Charge transfer with four strictly correlated electrons on 8 sites of a square lattice

A finite lattice model has four electrons, at most one per site. The sites are A (0,0), B (1,0), C (4,0), D (6,1), E (7,1), F (4,2), G (5,2), H (5,3):

  A B     C
              D E
          F G
            H

The Coulomb pair energy 36/r is rounded to w = 36, 25, 18, 16, 13, 12, 11, 10, 9, 8, 7, 7, 7, 6, 6, 5 at squared distances r² = 1, 2, 4, 5, 8, 9, 10, 13, 16, 20, 25, 26, 29, 34, 37, 50. For 0 ≤ x ≤ 0.7 the mean occupations are ρ = A 1 − x, B 0.9 − x, C 0.45, D 0.3, E 0.2 + x, F 0.45, G 0.4, H 0.3 + x. A plan is a mixture of configurations (lists of occupied sites) with these means, and V(x) is the least mean repulsion of any plan.

The pair energies are
   B  C  D  E  F  G  H
A 36  9  6  5  8  7  6
B    12  7  6 10  8  7
C       16 11 18 16 11
D          36 16 25 16
E             11 16 13
F                36 25
G                   36

Lower bounds. For a potential u on the sites, let c be the least of repulsion minus summed u over the 70 configurations. Averaging over a plan gives V(x) ≥ c + Σ u_i ρ_i(x), a line of slope u_E + u_H − u_A − u_B. Each u below is optimal at the stated x, and a configuration that attains c is in brackets.
1. At x = 0, u = (21, 26, 10, 7, 0, 21, 23, 16) has c = 88 − 80 = 8 (ABCG) and Σuρ = 74.45 − 31x, so V ≥ 82.45 − 31x.
2. At x = 0.7, u = (0, 4, 21, 49, 40, 36, 50, 39) has c = 64 − 111 = −47 (ACEG) and Σuρ = 83.65 + 75x, so V ≥ 36.65 + 75x.
3. Lines 1 and 2 cross at x ≈ 0.43, where u = (13, 17, 3, 9, 0, 16, 30, 21) has c = 78 − 60 = 18 (ABDH) and Σuρ = 57.85 − 9x, so V ≥ 75.85 − 9x.
4. Lines 1 and 3 cross at x = 0.3, where u = (19, 24, 10, 9, 0, 22, 30, 21) has c = 88 − 83 = 5 (ABCG) and Σuρ = 76 − 22x, so V ≥ 81 − 22x.
5. Lines 2 and 3 cross at x ≈ 0.47, where u = (0, 4, 21, 27, 18, 34, 48, 39) has c = 64 − 87 = −23 (ACDH) and Σuρ = 70.95 + 53x, so V ≥ 47.95 + 53x.
6. Lines 1 and 4 cross at x ≈ 0.16, where u = (19, 24, 10, 9, 0, 22, 26, 17) has c = 88 − 79 = 9 (ABCG) and Σuρ = 73.2 − 26x, so V ≥ 82.2 − 26x.
7. Lines 3 and 4 cross at x ≈ 0.40, where u = (19, 23, 9, 9, 0, 22, 30, 21) has c = 78 − 72 = 6 (ABDH) and Σuρ = 74.65 − 21x, so V ≥ 80.65 − 21x.
8. Lines 2 and 5 cross at x ≈ 0.51, where u = (0, 4, 21, 47, 38, 34, 48, 39) has c = 64 − 107 = −43 (ACDH) and Σuρ = 80.95 + 73x, so V ≥ 37.95 + 73x.
9. Lines 1 and 6 cross at x = 0.05, where u = (20, 25, 10, 8, 0, 22, 25, 17) has c = 88 − 80 = 8 (ABCG) and Σuρ = 74.4 − 28x, so V ≥ 82.4 − 28x.

Upper bounds. At both ends, and wherever the highest line changes, a plan attains it:
x = 0: 0.3 ABCG + 0.3 ABDF + 0.15 ABFH + 0.1 ABEG + 0.1 ACEH + 0.05 ABCH costs 0.3·88 + 0.3·83 + 0.15·92 + 0.1·78 + 0.1·55 + 0.05·81 = 82.45.
Lines 1 and 9, x = 0.05/3 = 1/60: 19/60 ABCG + 17/60 ABDF + 1/6 ABFH + 7/60 ACEH + 1/12 ABEG + 1/60 ABDH + 1/60 BCEH costs (19/60)·88 + (17/60)·83 + (1/6)·92 + (7/60)·55 + (1/12)·78 + (1/60)·78 + (1/60)·60 = 1229/15.
Lines 9 and 6, x = 0.2/2 = 0.1: 0.25 ABCG + 0.2 ABDF + 0.15 ABEG + 0.15 ACFH + 0.1 ABDH + 0.1 BEFH + 0.05 ACEH costs 0.25·88 + 0.2·83 + 0.15·78 + 0.15·77 + 0.1·78 + 0.1·72 + 0.05·55 = 79.6.
Lines 6 and 4, x = 1.2/4 = 0.3: 0.3 ABEG + 0.2 ACFH + 0.15 ACDH + 0.15 BDFH + 0.1 BEFH + 0.05 ACEG + 0.05 BCEG costs 0.3·78 + 0.2·77 + 0.15·64 + 0.15·81 + 0.1·72 + 0.05·64 + 0.05·69 = 74.4.
Lines 4 and 7, x = 0.35: 0.2 ABEG + 0.2 BEFH + 0.15 ACDH + 0.15 ACEG + 0.15 BDFH + 0.1 ACFH + 0.05 ACGH costs 0.2·78 + 0.2·72 + 0.15·64 + 0.15·64 + 0.15·81 + 0.1·77 + 0.05·85 = 73.3.
Lines 7 and 3, x = 4.8/12 = 0.4: 0.3 BEFH + 0.2 ACEG + 0.15 ACDH + 0.1 ABEG + 0.1 ACGH + 0.1 BDFH + 0.05 ADFH costs 0.3·72 + 0.2·64 + 0.15·64 + 0.1·78 + 0.1·85 + 0.1·81 + 0.05·77 = 72.25.
Lines 3 and 5, x = 27.9/62 = 0.45: 0.3 BEFH + 0.25 ACEG + 0.15 ACDH + 0.1 ADFH + 0.1 BEGH + 0.05 ACGH + 0.05 BDFH costs 0.3·72 + 0.25·64 + 0.15·64 + 0.1·77 + 0.1·86 + 0.05·85 + 0.05·81 = 71.8.
Lines 5 and 8, x = 10/20 = 0.5: 0.3 BEFH + 0.2 ACEG + 0.15 ACDH + 0.15 ADFH + 0.1 BEGH + 0.1 CEGH costs 0.3·72 + 0.2·64 + 0.15·64 + 0.15·77 + 0.1·86 + 0.1·103 = 74.45.
Lines 8 and 2, x = 1.3/2 = 0.65: 0.35 CEGH + 0.15 ADFH + 0.15 AEFH + 0.15 BDEH + 0.1 BEFH + 0.05 ACEG + 0.05 CEFH costs 0.35·103 + 0.15·77 + 0.15·68 + 0.15·85 + 0.1·72 + 0.05·64 + 0.05·89 = 85.4.
x = 0.7: 0.4 CEGH + 0.2 AEFH + 0.15 BDEH + 0.1 ADFH + 0.05 BEFH + 0.05 CEFH + 0.05 DEFH costs 0.4·103 + 0.2·68 + 0.15·85 + 0.1·77 + 0.05·72 + 0.05·89 + 0.05·117 = 89.15.
Mixing neighbouring plans attains it in between, so V is exact throughout. Its greatest sag below its end-to-end chord is 14.96, and relative to that the largest gap was 19% with 2 lines, 8.4% with 3, 6.9% with 4, 3.7% with 5, 1.8% with 6 or 7 and 0.67% with 8.

At a kink two potentials are optimal, so their difference stops a combination of counts n from fluctuating:
x | slope | in every optimal plan
1/60 | −31 → −28 | n(G) − n(CE) − 2n(AB) = −4
0.1 | −28 → −26 | n(DG) − n(AB) = −1
0.3 | −26 → −22 | n(GH) = 1
0.35 | −22 → −21 | n(BC) = 1
0.4 | −21 → −9 | n(DEGH) = 2
0.45 | −9 → 53 | n(AB) = 1
0.5 | 53 → 73 | n(DE) = 1
0.65 | 73 → 75 | n(DEFG) = 2
For any bias b between −9 and 53, V(x) − bx is least at x = 0.45.